Extended Bose–Hubbard model on the stacked triangular lattice at fixed chemical potential: moment bootstrap

Each site of the infinite stacked triangular lattice (triangular layers directly above one another) holds any number of bosons, n = b†b. A site has 6 in-plane bonds and 2 interlayer bonds.
H = −Σ_in-plane (b_i†b_j + h.c.) − ½ Σ_interlayer (b_i†b_j + h.c.) + 4 Σ_in-plane n_i n_j + 2 Σ_interlayer n_i n_j + 15 Σ n_i(n_i − 1) − 38 Σ n_i.
Bound e, the lowest energy per site over all particle numbers.

Bounds and proved ranges are rounded outwards (lower ends down, upper ends up). Gaps come from the rounded bounds.

For a first lower bound, dropping (b_i − b_j)†(b_i − b_j) ≥ 0 and n_i n_j ≥ 0 from every bond leaves 15n(n − 1) − 45n on each site. For n = 0, 1, 2, … this convex function starts 0, −45, −60, −45, 0, so e ≥ −60.

Trial states give the upper bounds −24.42 from a mean-field product with ⟨n⟩ = 0.98 and |⟨b⟩| = 0.62; −24.58 from a product of clusters of 4 sites.

The bootstrap works with the moments of a large periodic lattice's ground state, which stays a ground state when averaged over the space group, complex conjugation and the global phase. Let 1 be a neighbour of site 0 across an in-plane bond and 2 be a neighbour across an interlayer bond, and average over the choices. Then
e = −38⟨n⟩ + 15⟨b†²b²⟩ − 6⟨b₀†b₁⟩ − ⟨b₀†b₂⟩ + 12⟨n₀n₁⟩ + 2⟨n₀n₂⟩.
Minimizing this under constraints that the ground state obeys gives a lower bound. For any operators O, the matrix ⟨O†O′⟩ is positive (positivity), and ⟨[H, O]⟩ = 0 (stationarity). As no O can lower the energy, the matrix G(O, O′) = ½⟨O†[H, O′] + O′†[H, O]⟩ is positive too (stability). For example,
G(b, b) = 38⟨n⟩ − 30⟨b†²b²⟩ + 6⟨b₀†b₁⟩ + ⟨b₀†b₂⟩ − 24⟨n₀n₁⟩ − 4⟨n₀n₂⟩
G(b†, b†) = −38 + 50⟨n⟩ + 30⟨b†²b²⟩ − 6⟨b₀†b₁⟩ − ⟨b₀†b₂⟩ + 24⟨n₀n₁⟩ + 4⟨n₀n₂⟩
G(n, n) = 6⟨b₀†b₁⟩ + ⟨b₀†b₂⟩
G(b², b²) = 46⟨b†²b²⟩ − 60⟨b†³b³⟩ + 12⟨b₀†²b₀b₁⟩ + 2⟨b₀†²b₀b₂⟩ − 48⟨b₀†²b₁†b₀²b₁⟩ − 8⟨b₀†²b₂†b₀²b₂⟩
G(b†b², b†b²) = 8⟨b†²b²⟩ − 52⟨b†³b³⟩ − 30⟨b†⁴b⁴⟩ + 12⟨b₀†²b₀b₁⟩ + 2⟨b₀†²b₀b₂⟩ − 24⟨b₀†²b₁†b₀²b₁⟩ − 4⟨b₀†²b₂†b₀²b₂⟩ + 6⟨b₀†³b₀²b₁⟩ + ⟨b₀†³b₀²b₂⟩ − 24⟨b₀†³b₁†b₀³b₁⟩ − 4⟨b₀†³b₂†b₀³b₂⟩
G(b†², b†²) = −92 + 288⟨n⟩ + 314⟨b†²b²⟩ + 60⟨b†³b³⟩ − 24⟨b₀†b₁⟩ − 4⟨b₀†b₂⟩ + 192⟨n₀n₁⟩ + 32⟨n₀n₂⟩ − 12⟨b₀†²b₀b₁⟩ − 2⟨b₀†²b₀b₂⟩ + 48⟨b₀†²b₁†b₀²b₁⟩ + 8⟨b₀†²b₂†b₀²b₂⟩
G(b, b†b²) = 8⟨b†²b²⟩ − 30⟨b†³b³⟩ + 6⟨b₀†²b₀b₁⟩ + ⟨b₀†²b₀b₂⟩ − 24⟨b₀†²b₁†b₀²b₁⟩ − 4⟨b₀†²b₂†b₀²b₂⟩

The first rung is positivity for the operators 1, b₀², b₀³, and b, b† and n on site 0 and its 8 neighbours. Later rungs add stationarity and stability, which grow with the moments in use, and these groups of operators with their adjoints (not counting any that the first rung has):
hops (16 operators): b_i†b_j, n_j on bonds at site 0
cubics (82 operators): b_i, n_i b_i, n_i b_j, b_i†b_j² on the hops' bonds
pairs (33 operators): b_i², b_i b_j there
quartics (49 operators): b_i†²b_i², b_i†²b_i b_j, n_i n_j there
integers: ⟨O†(n₀ − m)(n₀ − m − 1)O′⟩ is positive, for m = 0…3 and O of degree 2 or less
Each dual certificate is checked in interval arithmetic. Its residual is controlled by a priori bounds ⟨b†ᵏbᵏ⟩ ≤ 2.5, 3.8, 4.1, 2.7, … for k = 1, 2, …, which follow from G(bᵏ, bᵏ) ≥ 0.

Each row keeps the earlier constraints. Where there was a choice, the first column shows the gap that each candidate would leave, and the best was taken. Gaps to −24.58 are relative to the size of the best trial state's hopping energy, which is 2.84.
gap if added | added | moments | largest matrix | e ≥ | gap | seconds (other candidates excluded)
– | first rung | 15 | 10 | −31.04 | 227% | 0.04
– | stationarity and stability | 50 | 10 | −31.04 | 227% | 0.05
hops 57%, cubics 83%, pairs 227%, quartics 226%, integers 194% | hops | 228 | 26 | −26.19 | 57% | 0.3
cubics 42%, pairs 49%, quartics 39%, integers 57% | quartics | 513 | 75 | −25.70 | 39% | 1
cubics 34%, pairs 38%, integers 36% | cubics | 1605 | 75 | −25.54 | 34% | 16
pairs 34%, integers 32% | integers | 1605 | 75 | −25.50 | 32% | 15
– | pairs | 1606 | 75 | −25.49 | 32% | 18
The last rung has 57 stationarity equations. Its gap is 49% without stability, 43% without hops, 38% without quartics, 35% without cubics, 34% without integers and still 32% without pairs or without stationarity.

Some optimal moments of the first and last rungs follow. They are uncertified, and quantities at an optimum use their unrounded values. Extremizing a moment on the last rung, with the energy held below the best trial state's, proves a range for it. A dash marks a first-rung moment that isn't in e, or a range that wasn't calculated.
moment | first rung | last rung | proved range
⟨n⟩ | 1.03 | 0.98 | 0.85 to 1.09
⟨b†²b²⟩ | 0.04 | 0.16 | 0.02 to 0.41
⟨b₀†b₁⟩ | 1.03 | 0.53 | 0.13 to 0.74
⟨b₀†b₂⟩ | 1.034 | 0.477 | –
⟨n₀n₁⟩ | 1.070 | 0.921 | –
⟨b†³b³⟩ | – | 0.010 | –
At the last optimum, G(b, b†b²)² ≤ G(b, b) G(b†b², b†b²) reads 0.496² ≤ 10.1 × 1.28. The bounds leave open whether the density is exactly 1. In all, −25.49 ≤ e ≤ −24.58. Fitted to the last rung's moments, the operator A ≈ b₀ + 1.12n₀b₀ − 0.15 Σ_in-plane b_j − 0.071 Σ_interlayer b_j + 0.081n₀ Σ_in-plane b_j + 0.24n₀ Σ_interlayer b_j − 0.48 Σ_in-plane n_j b_j − 0.0062 Σ_interlayer n_j b_j has ⟨A†A⟩ = 0.033 before rounding, against 0.98 for its first term alone, so its square is a nearly tight constraint.

With stationarity, stability, hops, quartics and cubics added, at other chemical potentials:
coefficient of Σ n | e ≥ | trial state's e | ⟨n⟩
−23 | −12.57 | −11.58 | 0.56 to 0.88
−61/2 | −18.63 | −17.60 | 0.70 to 1.01
−91/2 | −33.25 | −32.30 | 0.94 to 1.23
−53 | −41.92 | −40.84 | 1.06 to 1.37